Lattice gas on the bcc lattice, with a hard core, V₄, V₅ and V₇

The infinite bcc lattice consists of the integer points (x, y, z) with all three coordinates even or all odd, with metric R² = x² + y² + z². Each site has an occupation n = 0 or 1, and H = Σ V nᵢnⱼ, counting each pair once, with couplings labelled by symmetry class. No two particles may form a pair of class 1, 2 or 3.

class | R² | example | pairs per site
1 | 3 | (0,0,0) to (1,1,1) | 4
2 | 4 | (0,0,0) to (2,0,0) | 3
3 | 8 | (0,0,0) to (2,2,0) | 6
4 | 11 | (0,0,0) to (3,1,1) | 12
5 | 12 | (0,0,0) to (2,2,2) | 4
7 | 19 | (0,0,0) to (3,3,1) | 12

Bound the least energy per site E₀ at each density θ from 0 to close packing, for (V₄, V₅, V₇) = (−1, 1, 1), (3, 1, −1), (12, 11, 8) and (4, 2, 1).

With spatial averages θ = ⟨n⟩ and P = ⟨nᵢnⱼ⟩, the energy per site is E = 12V₄P₄ + 4V₅P₅ + 12V₇P₇. An inequality that holds in every state of a small cluster can be averaged over all the cluster's symmetry images. That makes it a linear constraint on these moments in any configuration, periodic or not. Below, a, b, c, … are the values on a cluster's sites, in order, and brackets give the classes of their pairs. Coexisting domains of two structures attain the chord between their points (θ, E). Kanamori's method proves a chord to be E₀ by writing E minus the chord as a sum of nonnegative terms.

For (−1, 1, 1), E = −12P₄ + 4P₅ + 12P₇. A search of periodic cells suggests these structures, with moments (θ, P₄, P₅, P₇):
I: the empty lattice; (0, 0, 0, 0); E = 0
II: particles only where 4x − y + 2z ≡ 0 mod 9 (9-site cell, space group R-3); (1/9, 1/36, 0, 0); E = −1/3
III: particles only where 2x − y + 5z ≡ 0 mod 16 (8-site cell, space group C2/m); (1/8, 1/32, 1/32, 1/96); E = −1/8

On the 5-site cluster a (0,0,0), b (2,0,0), c (0,2,0), d (2,2,0), e (1,1,3) [ab, ac, ad, bc, bd, cd excluded; ae, be, ce, de in class 4], the integer N = a+b+c+d−e has ⟨N⟩ = 3θ and ⟨N²⟩ = 5θ − 8P₄, so N(N−1) ≥ 0 gives L₁ = θ − 4P₄ ≥ 0.
Chord I–II is exact, as E + 3θ = 3L₁ + 4P₅ + 12P₇ ≥ 0.
On the 9-site cluster a (0,0,0), b (2,0,0), c (0,2,0), d (2,2,0), e (1,1,1), f (0,0,2), g (2,0,2), k (0,2,2), l (2,2,2) [ab, ac, ad, ae, af, ag, ak, bc, bd, be, bf, bg, bl, cd, ce, cf, ck, cl, de, dg, dk, dl, ef, eg, ek, el, fg, fk, fl, gk, gl, kl excluded; al, bk, cg, df in 5], N = a+b+c+d+e+f+g+k+l has ⟨N⟩ = 9θ and ⟨N²⟩ = 9θ + 8P₅, so (N−1)(N−2) ≥ 0 gives L₂ = 1 − 9θ + 4P₅ ≥ 0.
On a (−1,−1,−1), b (1,−1,−1), c (−1,1,−1), d (1,1,−1), e (0,0,0), f (2,0,0), g (0,2,0), k (2,2,0), l (−1,−1,1), m (1,−1,1), o (−1,1,1), p (1,1,1), r (0,0,2), s (2,0,2), t (0,2,2), u (2,2,2), add these lines, whose means follow the arrows:
  −(a + u) − 2(b + c + e + k + l + p + s + t) → −18θ
  2(bk + bs + ck + ct + ls + lt) − (af + ag + ar + du + mu + ou) − 2(dr + fo + gm) → 0, in class 4
  ap + eu → 2P₅
  2(ak + as + at + bt + bu + cs + cu + kl + lu) → 18P₇
Over 80 allowed states the least sum is −2, so L₃ = 1 − 9θ + P₅ + 9P₇ ≥ 0.
Chord II–III is exact, as E − (15θ − 2) = 3L₁ + (2/3)L₂ + (4/3)L₃ ≥ 0.
On a (−1,−1,−1), b (2,0,0), c (0,2,0), d (1,1,1), e (0,0,2) [bc, bd, be, cd, ce, de excluded; ab, ac, ae in 4; ad in 5], N = b+c+d+e−a has ⟨N⟩ = 3θ and ⟨N²⟩ = 5θ − 6P₄ − 2P₅, so N(N−1) ≥ 0 gives L₄ = θ − 3P₄ − P₅ ≥ 0.
On a (1,1,−1), b (0,0,0), c (2,0,0), d (0,2,0), e (2,2,0), f (1,−1,1), g (−1,1,1), k (1,1,1), l (0,0,2), m (2,0,2), o (0,2,2) [43 pairs excluded; al, am, ao, cg, df, ef, eg, fo, gm in 4; co, dm, el in 5], N = a+b+c+d+e+f+g+k+l+m+o has ⟨N⟩ = 11θ and ⟨N²⟩ = 11θ + 18P₄ + 6P₅, so (N−1)(N−2) ≥ 0 gives L₅ = 1 − 11θ + 9P₄ + 3P₅ ≥ 0.
Also 1/8 − θ = (3/8)L₄ + (1/8)L₅, so III is close-packed.

So at chemical potential μ the ground state has θ = 1/9 for −3 < μ < 15. A linear program at fixed θ also bounds E₀, starting from the range that the one-site moment leaves each term alone (Fréchet's inequalities). The table gives its bound at the θ of II and III as larger clusters are admitted, and the worst gap there, relative to |E| = 1/3 of II.

θ | 1/9 | 1/8 | gap
each term alone (Fréchet) | −4/3 | −3/2 | 413%
plus L on ≤ 5 sites | −1/3 | −3/8 | 75%
plus L on ≤ 9 sites | −1/3 | −1/4 | 38%
plus L on ≤ 11 sites | −1/3 | −1/4 | 38%
plus L on ≤ 16 sites | −1/3 | −1/8 | 0

For (3, 1, −1), E = 36P₄ + 4P₅ − 12P₇. The candidates are:
I: θ = 0, E = 0
IV: particles only where 6x + 5y + 3z ≡ 0 mod 15 (15-site cell, space group I4/m); (1/15, 0, 0, 1/45); E = −4/15
V: particles only at (0,0,0), with periods (2,2,2), (2,−2,2), (−2,2,2) (8-site cell, space group Im-3m); (1/8, 0, 1/8, 0); E = 1/2

On a (−1,−1,−1), b (0,0,0), c (2,2,0), d (1,1,1), e (2,0,2), f (0,2,2) [ab, bc, bd, be, bf, cd, ce, cf, de, df, ef excluded; ad in 5; ac, ae, af in 7], N = b+c+d+e+f−a has ⟨N⟩ = 4θ and ⟨N²⟩ = 6θ − 2P₅ − 6P₇, so N(N−1) ≥ 0 gives L₆ = θ − P₅ − 3P₇ ≥ 0.
Chord I–IV is exact, as E + 4θ = 4L₆ + 36P₄ + 8P₅ ≥ 0.
On a (0,0,−2), b (2,0,−2), c (−1,1,−1), d (1,1,−1), e (3,1,−1), f (0,−2,0), g (2,−2,0), k (0,0,0), l (2,0,0), m (0,2,0), o (2,2,0), p (−1,−1,1), r (1,−1,1), s (3,−1,1), t (−1,1,1), u (1,1,1), v (3,1,1), w (1,3,1), β (0,0,2), γ (2,0,2), ζ (0,2,2), η (2,2,2), κ (1,1,3), add:
  3(a + b + f + g) − 4(d + k + l + m + o + r + t + u + v + w + β + γ + ζ + η + κ) → −48θ
  7(mv + mκ + ot + oκ + tγ + vβ + wβ + wγ) + 4(dβ + dγ + dζ + dη + kv + kw + kκ + lt + lw + lκ + mr + or + rζ + rη + tη + vζ) + 3(co + em + pγ + sβ) − 3(au + bu + fu + gu) → 120P₄
  4(kη + lζ + mγ + oβ) → 16P₅
  −3(as + av + aw + bp + bt + bw + cg + ef + fv + fκ + gt + gκ) → −36P₇
  4(dκ + rw + tv) − 3(aβ + bγ + fm + go) → 0, in a further class 6, with R² = 16
  3(cκ + eκ + pw + sw) − 3(aγ + bβ + fo + gm) → 0, in a further class 8, with R² = 20
Over 591 allowed states the least sum is −4, so L₇ = 1 − 12θ + 30P₄ + 4P₅ − 9P₇ ≥ 0.
Chord IV–V is exact, as E − ((92/7)θ − 8/7) = (4/7)L₆ + (8/7)L₇ + (12/7)P₄ ≥ 0.
So θ = 1/15 for −4 < μ < 92/7.

For (12, 11, 8), E = 144P₄ + 44P₅ + 96P₇. The candidates are:
I: θ = 0, E = 0
VI: particles only at (0,0,0), with periods (4,0,0), (0,4,0), (0,0,4) (16-site cell, space group Pm-3m); (1/16, 0, 0, 0); E = 0
II: θ = 1/9, E = 4
V: θ = 1/8, E = 11/2

Chord I–VI is exact, as E = 144P₄ + 44P₅ + 96P₇ ≥ 0.
On a (0,0,−2), b (−1,−1,−1), c (1,−1,−1), d (−1,1,−1), e (1,1,−1), f (0,−2,0), g (−2,0,0), k (0,0,0), l (2,0,0), m (−2,2,0), o (0,2,0), p (2,2,0), r (−1,−1,1), s (1,−1,1), t (−1,1,1), u (1,1,1), v (−2,0,2), w (0,0,2), β (2,0,2), γ (−2,2,2), ζ (0,2,2), η (2,2,2), add:
  −2(a + f) − 5(g + l + m + p + v + β) − 8ζ − 10(b + c + d + e + k + o + r + s + t + u + w) → −152θ
  10(bo + bw + co + cw + dw + ew + or + os) + 8(dζ + eζ + rζ + sζ) + 5(bl + bm + bv + cg + cp + cβ + dl + dp + dv + eg + em + eβ + gs + gu + lr + lt + mr + mu + ps + pt + rβ + sv + tβ + uv) + 2(ar + as + at + au + df + ef + ft + fu) → 248P₄
  10(bu + ct + ds + er) + 5(mw + ov + oβ + pw) + 4(gζ + kγ + kη + lζ) + 2(am + ap + fv + fβ) → 84P₅
  8(bγ + bζ + cζ + cη + dη + eγ + rη + sγ) + 5(bp + bβ + cm + cv + dβ + ev + ms + pr) → 104P₇
  2(aw + fo + mp + vβ) − 8γη → 0, in class 6
Over 325 allowed states the least sum is −10, so L₈ = 5 − 76θ + 124P₄ + 42P₅ + 52P₇ ≥ 0.
On a cluster of 24 sites, optimized weights (not listed), checked on all 563 allowed states, give L₉ = 1 − 16θ + 30P₄ + 8P₅ + 11P₇ ≥ 0.
Chord VI–II is not proved: E − ((576/7)θ − 1368/259) = (144/259)L₈ + (648/259)L₉ + (164/259)P₅ + (1464/37)P₇ ≥ 0 falls 36/259 short, at moments (13/148, 1/74, 0, 0) for which no structure was found.
On a (−1,1,−1), b (1,1,−1), c (0,0,0), d (2,0,0), e (0,2,0), f (2,2,0), g (−1,−1,1), k (1,−1,1), l (−1,1,1), m (1,1,1), o (0,0,2), p (2,0,2), r (0,2,2), s (2,2,2) [61 pairs excluded; ad, af, ao, ar, bo, bp, br, bs, dg, dl, eg, ek, fk, fl, gp, gr, kr, ks, lp, ls in 4; ak, bg, cs, dr, ep, fo in 5; ap, as, fg, gs in 7], N = a+b+c+d+e+f+g+k+l+m+o+p+r+s has ⟨N⟩ = 14θ and ⟨N²⟩ = 14θ + 40P₄ + 12P₅ + 8P₇, so (N−1)(N−2) ≥ 0 gives L₁₀ = 1 − 14θ + 20P₄ + 6P₅ + 4P₇ ≥ 0.
Chord II–V is exact, as E − (108θ − 8) = (4/5)L₃ + (36/5)L₁₀ + 60P₇ ≥ 0.

For (4, 2, 1), E = 48P₄ + 8P₅ + 12P₇. The candidates are:
I: θ = 0, E = 0
VI: θ = 1/16, E = 0
V: θ = 1/8, E = 1

Chord I–VI is exact, as E = 48P₄ + 8P₅ + 12P₇ ≥ 0.
Chord VI–V is exact, as E − (16θ − 1) = L₉ + 18P₄ + P₇ ≥ 0.
So θ = 1/16 for 0 < μ < 16.

The searches whose results were kept took 0.7 s, with candidate clusters and inequalities already listed.